A bulk donor with Rashba coupling, in a Zeeman field

In effective atomic units, H = ½p² + 0.4(σ_xp_y − σ_yp_x) − 0.2σ_z − 1/r, with Pauli matrices σ. Enclose E, the lowest level with J_z = L_z + σ_z/2 = −1/2 and even parity in z, in the 3D continuum.

Bounds, including intermediate ones, are rounded outwards (lower ones down, upper ones up), and each ε up to which W ≥ 0 is proved is rounded down. Gaps and percentages come from the printed numbers.

Without the attraction, H₀ has the lowest band ½p² − √((0.4p_y)² + (0.4p_x)² + 0.2²). At its minimum the spin lies along the field, and the energy is E₀ = −0.2.

Absorbing the coupling into a matrix gauge field costs at most (0.16 + 0.16)/2, so the diamagnetic inequality gives E ≥ −0.5 − 0.16 − 0.2 = −0.86. Giving 0.36p² to the attraction puts its lowest level in this sector, n = 1, at −0.5/0.72. Then the band of H₀ − 0.36p² starts at −0.4²/0.56 − 0.28·0.2²/0.32 ≥ −0.3208. Together, E ≥ −1.0153. From above, the trial function e^(−λr) with nℓ, m, spin = 1s, 0, ↓ has ⟨H⟩ = 0.5λ² − λ + 0.2, and λ = 1 gives E ≤ −0.3.

To prove E ≥ ε, show that H − ε has no negative eigenvalue. For a share t of the kinetic energy, write H − ε = [t(p² + λ²)/2 − 1/r] + W. The bracket is diagonal in the Sturmians, which are Coulomb functions with the common exponent λ and ⟨1/r⟩ = 1. Its entries are tλn − 1, with n = radial nodes + ℓ + 1, so only the first few are negative. If W ≥ 0, then W ≥ WP(PWP)⁻¹PW for any projector P (Aronszajn), and with P on a few Sturmians that leaves a finite matrix. For one function φ, with w = ⟨s, Wφ⟩ on each Sturmian s, the determinant changes sign, so that one negative eigenvalue is lifted, if ⟨φ, Wφ⟩ + Σw²/(tλn − 1) < 0. Sturmians left out of a table have w = 0.

Take t = 0.603, λ = 1.1 and ε = −0.618. Then the band of H₀ − 0.3015p² starts at −0.4²/0.794 − 0.397·0.2²/0.32 ≥ −0.25114. That is at least ε + tλ²/2 = −0.253185, so W ≥ 0. For the single Sturmian φ with nℓ, m, spin = 1s, 0, ↓,
  Wφ = [0.4367/r + 0.013 + 0.4(σ_xp_y − σ_yp_x) − 0.2σ_z]φ.
The table has each operator's element between s and φ at λ = 1. By scaling, w is their sum with the weights 0.013/1.1 ≈ 0.011818, 0.4 and −0.2/1.1 ≈ −0.18182, plus 0.4367 for s = φ.
s (nℓ, m, spin) | overlap | σ_xp_y − σ_yp_x | σ_z | w | tλn − 1 | w²/(tλn − 1)
1s, 0, ↓ | 1 | 0 | −1 | 0.6303 | −0.3367 | −1.180
2s, 0, ↓ | −√2/2 | 0 | √2/2 | −0.1369 | 0.3266 | 0.05738
2p, −1, ↑ | 0 | −1 | 0 | −0.4000 | 0.3266 | 0.4899
The last column and ⟨φ, Wφ⟩ = 0.6303 add up to −0.0024 < 0. That lifts the bracket's only negative entry, so E ≥ −0.618.

A mixture φ = Σ c·s does better, at t = 0.67, λ = 0.9 and ε = −0.565. Then the band of H₀ − 0.335p² starts at −0.4²/0.66 − 0.33·0.2²/0.32 ≥ −0.28368. That covers ε + tλ²/2 = −0.29365. With ⟨X⟩ for ⟨s, Xφ⟩ at λ = 0.9,
  w = ⟨s, Wφ⟩ = 0.297·n·c + 0.16⟨1⟩ + 0.4⟨σ_xp_y − σ_yp_x⟩ − 0.2⟨σ_z⟩.
s (nℓ, m, spin) | c | ⟨1⟩ | ⟨σ_xp_y − σ_yp_x⟩ | ⟨σ_z⟩ | w | tλn − 1 | w²/(tλn − 1)
1s, 0, ↓ | 15 | 14.31 | −9.000 | −14.31 | 6.007 | −0.397 | −90.89
2s, 0, ↓ | 3 | −5.1184 | −1.4142 | 5.1184 | −0.6263 | 0.206 | 1.904
2p, −1, ↑ | 9 | 18.889 | −15.816 | 18.889 | −1.736 | 0.206 | 14.63
3s, 0, ↓ | 0 | −4.0825 | 5.1962 | 4.0825 | 0.6088 | 0.809 | 0.46
3p, −1, ↑ | 1 | −6.6667 | −4.2426 | −6.6667 | −0.5394 | 0.809 | 0.36
3d, 0, ↓ | 1 | 3.333 | −7.348 | −3.333 | −0.8483 | 0.809 | 0.8895
4s, 0, ↓ | 0 | 0 | 1.000 | 0 | 0.4000 | 1.412 | 0.11
4p, −1, ↑ | 0 | −1.757 | 0.2582 | −1.757 | 0.1736 | 1.412 | 0.021
4d, 0, ↓ | 0 | −1.3608 | −1.0000 | 1.3608 | −0.8899 | 1.412 | 0.56
4f, −1, ↑ | 0 | 0 | −1.8974 | 0 | −0.7590 | 1.412 | 0.41
Here Σ cw = 71.21 and the last column sums to −71.55. Their total is negative, so E ≥ −0.565.

Now P takes all Sturmians with n ≤ N. The upper bound is Rayleigh–Ritz's in the same shells, with its own λ, and both are checked in interval arithmetic.
N | functions | λ | t | lower | upper | gap/binding | seconds, given λ
1 | 1 | 1.1 | 0.602 | −0.620 | −0.30 | 0.88 | 0.01
2 | 3 | 1 | 0.62 | −0.5704 | −0.550 | 0.056 | 0.009
3 | 6 | 1 | 0.61 | −0.56203 | −0.5606 | 0.0040 | 0.009
5 | 15 | 1 | 0.61 | −0.56173143 | −0.5617260 | 1.5e-5 | 0.01
7 | 28 | 1 | 0.61 | −0.561730505 | −0.561730489 | 4.4e-8 | 0.01
λ and t are only roughly tuned in each row, so a row can do worse than an earlier bound. The binding energy obeys 0.361730489 ≤ E₀ − E ≤ 0.361730505, and relative gaps use its lower end. The earlier lower bounds fall short of the best upper one by 82% (diamagnetic inequality), 125% (shared kinetic energy), 16% (one-function projection) and 0.90% (mixture).

Perturbation theory from −1/2 adds 0.2 at first order, and −0.16 (ℓ = 1) at second order. Its total, −0.460, is above the best upper bound by 28% of the binding energy.

Keeping only the lowest angular momenta, at N = 5 and the same λ, with t searched afresh:
max ℓ | its weight in ψ at N = 7 (uncertified) | lower | upper
0 | 0.5375 | −0.608 | −0.30
1 | 0.4499 | −0.5690 | −0.5523
2 | 0.0109 | −0.56197 | −0.56087
3 | 0.0016 | −0.561759 | −0.561686

At N = 5 and λ = 1, a small t leaves more Sturmians with tλn < 1, and a large t makes W ≥ 0 fail sooner:
t | 1/(tλ) | W ≥ 0 is proved up to ε = | lower
0.06 | 16.7 | −0.2300 | none found
0.2 | 5.00 | −0.3000 | −0.561812
0.3 | 3.33 | −0.3518 | −0.561747
0.61 | 1.64 | −0.5589 | −0.56173143
0.8 | 1.25 | −0.8250 | −0.826

The best Ritz function's moments (uncertified), with the first trial's in brackets, are ⟨1/r⟩ ≈ 0.841 (1.00), ⟨r⟩ ≈ 1.84 (1.50), ⟨σ_xp_y − σ_yp_x⟩ ≈ −0.803 (0) and ⟨σ_z⟩ ≈ −0.0969 (−1.00).

Other levels, bounded the same way:
sector | level | lower | upper | level − E ≥ | ≤
J_z = 1/2, even in z | 1 | −0.79315 | −0.79314 | −0.23142 | −0.23140
J_z = 3/2, even in z | 1 | −0.39864 | −0.39863 | 0.16309 | 0.16311
J_z = −3/2, even in z | 1 | −0.33252 | −0.33251 | 0.22921 | 0.22923

The sector's lowest level of H + gσ_z is concave in g, and its slope is the mean ⟨σ_z⟩. So the chords between lower bounds at ±g and E ≤ −0.561730489 enclose that mean.
g | lower at g | lower at −g | mean ≥ | ≤
0.06 | −0.574072888 | −0.562967982 | −0.21 | 0.03
0.006 | −0.562380169 | −0.561218033 | −0.109 | −0.085
0.0006 | −0.561789324 | −0.561673057 | −0.0981 | −0.0957